Euler–Rayleigh sums for a confined well in three dimensions

(a) A particle in three dimensions is kept in r < 1, with ∂ψ/∂n = −4ψ at r = 1. It has H = p² − λv, with ħ = 1 and v = 1/r − r. Enclose the coupling λ₁ above which it has a negative level. Also bound the next such coupling λ₂ with the same symmetry.
(b) Enclose the coupling λ₁ above which it has a negative level with angular momentum ℓ = 1. The rest is as in (a).
(c) Enclose the coupling λ₁ above which it has a negative level with angular momentum ℓ = 2. The rest is as in (a).

Bounds are rounded outwards (lower ones down, upper ones up). Gaps and percentages come from the rounded numbers as printed.

(a) The lowest state f is radial. Here ∇²f = f″ + 2f′/r, with weight r². The wall sets f′(1) = −4f(1). The regular solution of −∇²f = λvf is Σ(−λ)ᵏfₖ, with f₀ = 1, and each rⁿ in vfₖ puts rⁿ⁺²/((n + 2)(n + 3)) into fₖ₊₁. With cₖ = fₖ(1) + fₖ′(1)/4, Σ(−λ)ᵏcₖ is entire of order ½ and equals Π(1 − λ/λⱼ). Newton's identities give sₖ = Σλⱼ⁻ᵏ, and sₖ^(−1/k) < λ₁ < sₖ₋₁/sₖ.

Order 1:
  f₁ = r/2 − r³/12
  c₁ = 5/8 − 7/48 = 23/48
  s₁ = c₁ = 23/48
so λ₁ ≥ 2.08.

Order 2:
  f₂ = r²/12 − 7r⁴/240 + r⁶/504
  c₂ = 1/8 − 7/120 + 5/1008 = 361/5040
  s₂ = c₁s₁ − 2c₂ = 529/2304 − 361/2520 = 2321/26880
so λ₁ ≥ 3.4 and λ₁ ≤ 5.55.

Order 3:
  f₃ = r³/144 − 3r⁵/800 + 157r⁷/282240 − r⁹/45360
  c₃ = 7/576 − 27/3200 + 1727/1128960 − 13/181440 = 262823/50803200
  s₃ = c₁s₂ − c₂s₁ + 3c₃ = 53383/1290240 − 8303/241920 + 262823/16934400 = 339791/15052800
so λ₁ ≥ 3.538 and λ₁ ≤ 3.826.

So 3.538 ≤ λ₁ ≤ 3.826, a gap of 8.1% of λ₁ itself. Numerically (uncertified) λ₁ ≈ 3.5639. On the same scale the lower bounds 2.080, 3.400 and 3.538 miss it by 42%, 4.6% and 0.73%, and the upper bounds 5.550 and 3.826 by 56% and 7.4%.

Removing the first term from s₂, which works best, gives λ₂ ≥ (2321/26880 − 1/3.826²)^(−1/2) ≥ 7.4, against about 13.2 (uncertified).

(b) Writing ψ = rYf(r), with Y a spherical harmonic, makes f a radial function in 5 dimensions, with ∇²f = f″ + 4f′/r and weight r⁴. The wall sets f′(1) = −5f(1). The regular solution of −∇²f = λvf is Σ(−λ)ᵏfₖ, with f₀ = 1, and each rⁿ in vfₖ puts rⁿ⁺²/((n + 2)(n + 5)) into fₖ₊₁. With cₖ = fₖ(1) + fₖ′(1)/5, Σ(−λ)ᵏcₖ is entire of order ½ and equals Π(1 − λ/λⱼ).

Order 1:
  f₁ = r/4 − r³/18
  c₁ = 3/10 − 4/45 = 19/90
  s₁ = c₁ = 19/90
so λ₁ ≥ 4.73.

Order 2:
  f₂ = r²/40 − 11r⁴/1008 + r⁶/972
  c₂ = 7/200 − 11/560 + 11/4860 = 11989/680400
  s₂ = c₁s₁ − 2c₂ = 361/8100 − 11989/340200 = 3173/340200
so λ₁ ≥ 10.3 and λ₁ ≤ 22.7.

Order 3:
  f₃ = r³/720 − 181r⁵/201600 + 65r⁷/381024 − r⁹/104976
  c₃ = 1/450 − 181/100800 + 13/31752 − 7/262440 = 416309/514382400
  s₃ = c₁s₂ − c₂s₁ + 3c₃ = 60287/30618000 − 227791/61236000 + 416309/171460800 = 580507/857304000
so λ₁ ≥ 11.38 and λ₁ ≤ 13.78.

So 11.38 ≤ λ₁ ≤ 13.78, a gap of 20% of λ₁ itself. Numerically (uncertified) λ₁ ≈ 11.736. On the same scale the lower bounds 4.73, 10.30 and 11.38 miss it by 60%, 12% and 3.0%, and the upper bounds 22.70 and 13.78 by 93% and 17%.

Removing the first term from s₂, which works best, gives λ₂ ≥ (3173/340200 − 1/13.78²)^(−1/2) ≥ 15.6, against about 27.7 (uncertified).

(c) Writing ψ = r²Yf(r), with Y a spherical harmonic, makes f a radial function in 7 dimensions, with ∇²f = f″ + 6f′/r and weight r⁶. The wall sets f′(1) = −6f(1). The regular solution of −∇²f = λvf is Σ(−λ)ᵏfₖ, with f₀ = 1, and each rⁿ in vfₖ puts rⁿ⁺²/((n + 2)(n + 7)) into fₖ₊₁. With cₖ = fₖ(1) + fₖ′(1)/6, Σ(−λ)ᵏcₖ is entire of order ½ and equals Π(1 − λ/λⱼ).

Order 1:
  f₁ = r/6 − r³/24
  c₁ = 7/36 − 1/16 = 19/144
  s₁ = c₁ = 19/144
so λ₁ ≥ 7.5.

Order 2:
  f₂ = r²/84 − 5r⁴/864 + r⁶/1584
  c₂ = 1/63 − 25/2592 + 1/792 = 1495/199584
  s₂ = c₁s₁ − 2c₂ = 361/20736 − 1495/99792 = 3877/1596672
so λ₁ ≥ 20.2 and λ₁ ≤ 54.4.

Order 3:
  f₃ = r³/2016 − 107r⁵/302400 + 61r⁷/798336 − r⁹/199584
  c₃ = 1/1344 − 1177/1814400 + 793/4790016 − 5/399168 = 4249/17107200
  s₃ = c₁s₂ − c₂s₁ + 3c₃ = 73663/229920768 − 28405/28740096 + 4249/5702400 = 443567/5748019200
so λ₁ ≥ 23.4 and λ₁ ≤ 31.5.

So 23.4 ≤ λ₁ ≤ 31.5, a gap of 32% of λ₁ itself. Numerically (uncertified) λ₁ ≈ 24.99. On the same scale the lower bounds 7.5, 20.2 and 23.4 miss it by 70%, 19% and 6.4%, and the upper bounds 54.4 and 31.5 by 118% and 26%.

Removing the first term from s₃, which works best, gives λ₂ ≥ (443567/5748019200 − 1/31.5³)^(−1/3) ≥ 28, against about 47.2 (uncertified).